Frustrating spins 1 and 3/2 on a three-bladed propeller of triangles

Sites 1, 4, 5, 6, 7 have spin s = 1; sites 2, 3 have spin s = 3/2. H = Σ J Sᵢ·Sⱼ over 9 bonds:
J = 2 on 6–7
J = 1 on 1–2, 1–3, 1–4, 1–5, 1–6
J = x on 1–7, 2–3, 4–5
As x rises from 0, bound the first point x* at which the ground state's total spin changes.

Bounds are rounded outwards (lower ones down, upper ones up), and the intercepts and slopes of the states' lines are rounded up. Percentages come from the printed bounds.

Write H = A + xB. For x ≤ 0, Lieb–Mattis applies to the sublattices {1,7} and {2…6}, of spins 2×1 = 2 and 2×3/2 + 3×1 = 6, so S = 4. Let E be the lowest energy with S = 4, and F that of the other 8 sectors. Certified diagonalization (<0.1 s) gives, at x = 0:
S | multiplets | energy ≥ | slope ⟨B⟩ ≤
0 | 46 | −6.459 | −4.013
1 | 120 | −7.424 | −3.052
2 | 150 | −8.401 | −1.079
3 | 135 | −9.385 | 0.902
4 | 94 | −10.374 | 3.888
5 | 51 | −8.705 | 3.251
6 | 21 | −5.157 | 2.796
7 | 6 | 0.882 | 3.621
The one sector left out has energy ≥ 7.999.

Split B into solvable pieces:
  S₁·S₇ ≥ −1×(1 + 1) = −2
  S₂·S₃ ≥ −(3/2)×(3/2 + 1) = −3.75
  S₄·S₅ ≥ −1×(1 + 1) = −2
So B ≥ −2 − 3.75 − 2 = −7.75. By Weyl, F ≥ −9.385 − 7.75x while E's state at x = 0 gives E ≤ −10.373 + 3.888x, so x* ≥ 0.988/11.638 ≥ 0.0848.

E and F are concave, so they lie above their chords and below their states' lines ⟨A⟩ + x⟨B⟩. The spin holds while one of E's lines is under F's chords, and has changed once one of F's lines is under E's chords. A coarse scan first finds the spin changed at x = 0.5, so start there.
x = 0.5: E ≥ −8.483 with line −10.308 + 3.652x, and F ≥ −9.002 (S = 1) with line −7.357 − 3.287x.
  −10.308 + 3.652x minus F's chord is −0.923 at 0 and 0.52 at 0.5, so x* ≥ 0.5×0.923/1.443 ≥ 0.319.
  S = 3's line from x = 0, −9.384 + 0.902x, minus E's chord is 0.99 at 0 and −0.45 at 0.5, so x* ≤ 0.5×0.99/1.44 ≤ 0.344.
x = 0.33: E ≥ −9.1118 with line −10.3487 + 3.7487x, and F ≥ −9.1085 (S = 3) with line −9.3604 + 0.7636x.
  [0, 0.33] is safe: at worst, at 0.33, −9.111 < −9.109.
  −10.3487 + 3.7487x minus F's chord is −0.003129 at 0.33 and 0.52765 at 0.5, so x* ≥ 0.33 + 0.17×0.003129/0.530779 ≥ 0.3310.
  −9.3604 + 0.7636x minus E's chord is 0.003388 at 0.33 and −0.4956 at 0.5, so x* ≤ 0.33 + 0.17×0.003388/0.498988 ≤ 0.3312.

So 0.3310 ≤ x* ≤ 0.3312. The width is 0.060% of the lower end, and Weyl's bound reached 26% of that end. To first order in x, S = 3 would cross at (−9.385 + 10.374)/(3.888 − 0.902) ≈ 0.331. Classical spins start to cant near 0.333. Further diagonalization finds a ground state with S = 3 at x = 0.332; S = 1 at x = 0.5; S = 0 or 1 (tied to rounding) at x = 1; S = 0 at x = 1.5; S = 0 or 1 (tied to rounding) at x = 2; S = 1 at x = 3, 5 and 10.